Effective mass along ∇z from the ground state's density, in a tetragonal lattice with space group P4/nnc

In the infinite continuum, H = −∇² + (∇²√ρ)/√ρ has ground state √ρ, where

ρ = 1 + 0.1 C₁ − 0.35 C₂ − 0.2 C₃
C₁ = sin x sin z + sin y sin z
C₂ = sin x sin y
C₃ = sin 2x cos y sin 2z − cos x sin 2y sin 2z

The coordinates are the phases of the reciprocal basis vectors, in which ∇² = ∂x² + ∂y² + 0.75∂z². For small k along ∇z the lowest band is φ|k|². Bound φ = m/m*, which is also a mean-field condensate's superfluid fraction at this density.

Bounds are rounded outwards (lower ones down, upper ones up). Percentages come from the printed numbers.

For periodic u, the state √ρ exp(iκ(z + u)) has energy κ²J, where J = ⟨ρ|∇(z + u)|²⟩ is a mean over the cell. The best u is exact to order κ², so φ = min J/0.75. Subdividing the cell proves 0.44 ≤ ρ ≤ 1.47, so φ ≥ 0.44. By Cauchy–Schwarz, any conserved current also gives a lower bound. A uniform one gives φ ≥ 1/⟨1/ρ⟩ ≥ 0.94, and straight streamlines (Leggett) the mean of each line's harmonic mean, φ ≥ 0.98. At fixed z, ρ averages to 1, so no u(z) improves on φ ≤ 1.

Any u has a residual r = ∇·ρ∇(z + u), and correcting it would lower J by exactly ⟨r (−∇·ρ∇)⁻¹ r⟩. Replacing ρ there by its extremes puts the minimum between J − R/0.44 and J − R/1.47, where R = ⟨r (−∇²)⁻¹ r⟩. These 16 waves are needed, with −∇²f = tf:

wave | t | mean square
f₁ = sin x cos z + sin y cos z | 1.75 | 1/2
f₂ = sin 2x cos y cos 2z − cos x sin 2y cos 2z | 8 | 1/4
f₃ = sin 2z | 3 | 1/2
f₄ = sin x sin y sin 2z | 5 | 1/8
f₅ = cos 2x sin y cos z + sin x cos 2y cos z | 5.75 | 1/4
f₆ = cos 2x sin 2z + cos 2y sin 2z | 7 | 1/2
f₇ = cos 3x cos y sin z − cos x cos 3y sin z | 10.75 | 1/4
f₈ = sin 4z | 12 | 1/2
f₉ = sin x sin y sin 4z | 14 | 1/8
f₁₀ = cos 3x sin 2y cos 2z − sin 2x cos 3y cos 2z | 16 | 1/4
f₁₁ = cos 2x sin 4z + cos 2y sin 4z | 16 | 1/2
f₁₂ = cos 3x cos y sin 3z − cos x cos 3y sin 3z | 16.75 | 1/4
f₁₃ = sin 3x sin y sin 4z + sin x sin 3y sin 4z | 22 | 1/4
f₁₄ = cos 4x sin 4z + cos 4y sin 4z | 28 | 1/2
f₁₅ = sin 3x sin 3y sin 4z | 30 | 1/8
f₁₆ = cos 4x cos 2y sin 4z + cos 2x cos 4y sin 4z | 32 | 1/4

∇z·∇C₁ = 0.75 f₁, ∇z·∇C₂ = 0 and ∇z·∇C₃ = 1.5 f₂. So u = 0 has r = 0.075 f₁ − 0.3 f₂ and R = 0.075²×(1/2)/1.75 + 0.3²×(1/4)/8 ≈ 0.0044196, giving 0.9866 ≤ φ ≤ 0.9960. Next vary u in f₁ and f₂.

−∇·(C₁∇f₁) = (3/4) f₃ + (5/2) f₄ − (7/8) f₆
−∇·(C₂∇f₁) = (3/8) f₁ − (11/8) f₅
−∇·(C₃∇f₁) = −(9/16) f₇ − (21/16) f₁₂
−∇·(C₁∇f₂) = (17/8) f₇ − (23/8) f₁₂
−∇·(C₂∇f₂) = −(7/4) f₂ − (11/4) f₁₀
−∇·(C₃∇f₂) = (3/2) f₈ − (7/4) f₉ + f₁₁ − (11/4) f₁₃ − (7/4) f₁₄ − (15/4) f₁₅ − 2 f₁₆

With coefficients c₁ and c₂, J = 0.75 − 0.075 c₁ + 0.15 c₂ + 0.809375 c₁² + 2.153125 c₂². Near its minimum, u = 0.046 f₁ − 0.035 f₂ has J ≈ 0.745650 and
r = 0.0005375 f₁ + 0.0014375 f₂ − 0.00345 f₃ − 0.0115 f₄ − 0.0221375 f₅ + 0.004025 f₆ + 0.0022625 f₇ − 0.0105 f₈ + 0.01225 f₉ + 0.0336875 f₁₀ − 0.007 f₁₁ − 0.0221375 f₁₂ + 0.01925 f₁₃ + 0.01225 f₁₄ + 0.02625 f₁₅ + 0.014 f₁₆.
Then R ≈ 7.18×10⁻⁵ (its largest parts being 30% from f₅, 25% from f₁₀ and 10% from f₁₂), so 0.99398 ≤ φ ≤ 0.99414. The best u has the symmetry of ∇z·∇ρ, and all such waves up to a cutoff give:

symmetrized waves in u | J/0.75 ≤ | φ ≥ | φ ≤ | width/(1 − φ) | time
8 with t ≤ 8 | 0.994156 | 0.994023 | 0.994116 | 1.6% | 0.8 ms
18 with t ≤ 15.75 | 0.994148 | 0.994034 | 0.994114 | 1.4% | 0.8 ms
41 with t ≤ 26.75 | 0.994108 | 0.994086 | 0.994102 | 0.27% | 1 ms
91 with t ≤ 44.75 | 0.99409894 | 0.99409866 | 0.99409886 | 0.0034% | 7 ms
201 with t ≤ 76.75 | 0.99409883 | 0.99409881 | 0.99409882 | 0.00017% | 8 ms

So 1.00593621 ≤ m*/m ≤ 1.00593623. Second order in ρ − 1 gives 1 − 0.0044196/0.75, which is provably too high, by about 0.14% of 1 − φ. Along ∇x, φ lies in [0.97956, 0.97957], so that direction is heavier.

Changing the modulation gives:

ρ | second order | certified φ
1 + 0.05 C₁ − 0.175 C₂ − 0.1 C₃ | 0.99853 | [0.99853, 0.99854]
1 − 0.05 C₁ + 0.175 C₂ + 0.1 C₃ | 0.99853 | [0.99850, 0.99851]
1 − 0.35 C₂ − 0.2 C₃ | 0.99625 | [0.99647, 0.99648]
1 + 0.1 C₁ − 0.2 C₃ | 0.99411 | [0.99405, 0.99406]
1 + 0.1 C₁ − 0.35 C₂ | 0.99786 | [0.99763, 0.99764]